Limits on short-range order in an alloy on the hyperoctagon lattice

The infinite hyperoctagon lattice has sites (1,0,−1), (0,0,0), (−1,1,0), (0,−1,1), repeated with periods (2,2,2), (2,−2,2) and (−2,2,2), with metric R² = x² + y² + z². A fraction θ of the sites hold solute atoms (n = 1), and the rest host atoms (n = 0). Each symmetry class of pairs has a mean P = ⟨nᵢnⱼ⟩ and a Warren–Cowley parameter α = (P − θ²)/(θ − θ²).

class | R² | example | pairs per site
1 | 2 | (0,0,0) to (−1,1,0) | 3/2
2 | 6 | (2,1,−1) to (0,0,0) | 3
3 | 10 | (0,0,0) to (3,1,0) | 3

Bound α₃ from both sides, over all arrangements with (θ, α₁, α₂) = (2/5, 0.75, 0.8), (1/4, 0, 0.15) or (1/5, −0.15, −0.25).

An inequality that holds in every state of a small cluster can be averaged over all the cluster's symmetry images. That makes it a linear constraint on the moments (θ, P₁, P₂, P₃) in any configuration, periodic or not. Below, a, b, c, … are the values on a cluster's sites, in order, and brackets give the classes of their pairs. Coexisting domains of periodic structures attain any weighted mean of their moments.

For (2/5, 0.75, 0.8), P = (4 + 6α)/25.
Trivially P₁ ≥ 0, so α₁ ≥ −2/3. Let I be solute atoms only where x + z ≡ 3 mod 4 (4-site cell, space group R32), with moments (1/4, 0, 0, 0). Let II be solute atoms only where 2x + y ≡ 0, 1 mod 4 (8-site cell, space group P4₃32), with moments (1/2, 0, 1/2, 0). The mixture (2/5) I + (3/5) II attains it.
On the pair a (0,0,0), b (−1,1,0) [in class 1], L₁ = ⟨b(1−a)⟩ = θ − P₁ ≥ 0.
P₁ = θ − L₁ ≤ 2/5, so α₁ ≤ 1. Let III be the pure host, with moments (0, 0, 0, 0). Let IV be the pure solute, with moments (1, 1, 1, 1). The mixture (3/5) III + (2/5) IV attains it.

Now fix α₁ = 0.75, so that P₁ = 17/50.
On the triangle a (1,0,−1), b (0,0,0), c (−1,1,0) [ab, bc in class 1; ac in 2], the integer N = a−b+c has ⟨N⟩ = θ and ⟨N²⟩ = 3θ − 4P₁ + 2P₂, so N(N−1) ≥ 0 gives L₂ = θ − 2P₁ + P₂ ≥ 0.
P₂ = 2P₁ + L₂ − θ ≥ 7/25, so α₂ ≥ 1/2. Let V be solute atoms only where x ≡ 0, 1 mod 4 (8-site cell, space group P4₁22), with moments (1/2, 1/3, 1/6, 1/3). The mixture (21/50) III + (9/25) V + (11/50) IV attains it.
On (2,1,−1), (0,0,0) [in class 2], L₃ = ⟨b(1−a)⟩ = θ − P₂ ≥ 0.
P₂ = θ − L₃ ≤ 2/5, so α₂ ≤ 1. The mixture (27/50) III + (3/25) II + (17/50) IV attains it.

Now fix α₂ = 0.8, so that P₁ = 17/50 and P₂ = 44/125.
On (1,0,−1), (0,0,0), (3,1,0) [ab in 1; ac in 2; bc in 3], (b+c−a)(b+c−a−1) ≥ 0 gives L₄ = θ − P₁ − P₂ + P₃ ≥ 0.
P₃ = P₁ + P₂ + L₄ − θ ≥ 73/250, so α₃ ≥ 11/20. Let VI be solute atoms only where x − y + z ≡ 0, 2 mod 8 (16-site cell, space group R32), with moments (1/2, 3/8, 1/4, 1/8). The mixture (117/250) III + (9/125) II + (24/125) VI + (67/250) IV attains it.
On the tetrahedron a (0,3,1), b (0,0,0), c (3,1,0), d (3,2,1) [cd in 1; ab, bc, da in 3], one of a = b, b = c, c ≠ d, d = a must fail. Their failure rates obey 3(2θ − 2P₃) + (1 − 2θ + 2P₁) ≥ 1, or L₅ = 2θ + P₁ − 3P₃ ≥ 0.
P₃ = (2θ + P₁ − L₅)/3 ≤ 19/50, so α₃ ≤ 11/12. Let VII be solute atoms only at (3,1,0), (0,−1,1), (−1,2,1), with periods (2,2,2), (4,0,−4), (0,4,−4) (12-site cell, space group P3₁21), with moments (1/4, 0, 0, 1/6). Let VIII be solute atoms only at (2,1,−1), (0,0,0), (3,1,0), (0,−1,1), (−1,2,1), (2,2,2), (1,3,2), (1,0,3), with periods (4,4,0), (4,0,4), (0,4,4) (16-site cell, space group R32), with moments (1/2, 1/8, 1/4, 3/8). The mixture (12/25) III + (12/125) VII + (12/125) VIII + (41/125) IV attains it. These bounds on α₃ span 22% of a lone pair's range, −2/3 to 1. They rule out α₃ = 0.

For (1/4, 0, 0.15), P = (1 + 3α)/16, so P₁ = 1/16 and P₂ = 29/320.
Trivially P₃ ≥ 0, so α₃ ≥ −1/3. Let IX be solute atoms only at (3,1,−4), (1,4,−1), (−4,0,0), (0,0,0), (4,0,0), (−4,4,0), (0,4,0), (0,−1,1), (4,−1,1), (0,3,5), with periods (2,2,2), (4,4,−8), (4,−8,4) (36-site cell, space group C2), with moments (5/18, 5/54, 0, 0). Let X be solute atoms only at (−1,1,0), (3,1,0), (0,−1,1), (3,2,1), (1,−1,2), (1,0,3), (0,3,5), with periods (4,0,−4), (0,4,−4), (2,2,6) (20-site cell, space group C2), with moments (7/20, 1/6, 1/12, 0). The mixture (583/2240) III + (513/1120) IX + (27/224) X + (361/2240) II attains it.
P₃ = (2θ + P₁ − L₅)/3 ≤ 3/16, so α₃ ≤ 2/3. The mixture (21/64) III + (33/80) VII + (9/40) VIII + (11/320) IV attains it. These bounds on α₃ span 75% of a lone pair's range, −1/3 to 1.

For (1/5, −0.15, −0.25), P = (1 + 4α)/25, so P₁ = 2/125 and P₂ = 0.
Trivially P₃ ≥ 0, so α₃ ≥ −1/4. The mixture (137/625) III + (76/125) I + (108/625) IX attains it.
On (0,0,0), (3,1,0), (0,3,1) [ab, ac in 3; bc in a further class 5, with R² = 14], (b+c−a)(b+c−a−1) ≥ 0 gives θ − 2P₃ + P₅ ≥ 0. On the tetrahedron a (1,0,−1), b (−1,1,0), c (0,−1,1), d (2,2,2) [ab, ac, bc in 2; ad, bd, cd in 5], N = a+b+c−d has ⟨N⟩ = 2θ and ⟨N²⟩ = 4θ + 6P₂ − 6P₅, so N(N−1) ≥ 0 gives θ + 3P₂ − 3P₅ ≥ 0. Adding these two with weights 3 and 1 cancels P₅ and leaves L₆ = 4θ + 3P₂ − 6P₃ ≥ 0.
P₃ = (4θ + 3P₂ − L₆)/6 ≤ 2/15, so α₃ ≤ 7/12. Let XI be solute atoms only where z ≡ 0 mod 3 (12-site cell, space group I4₁22), with moments (1/3, 1/9, 0, 2/9). The mixture (31/125) III + (76/125) VII + (18/125) XI attains it. These bounds on α₃ span 67% of a lone pair's range, −1/4 to 1.

The searches whose results were kept took 0.6 s.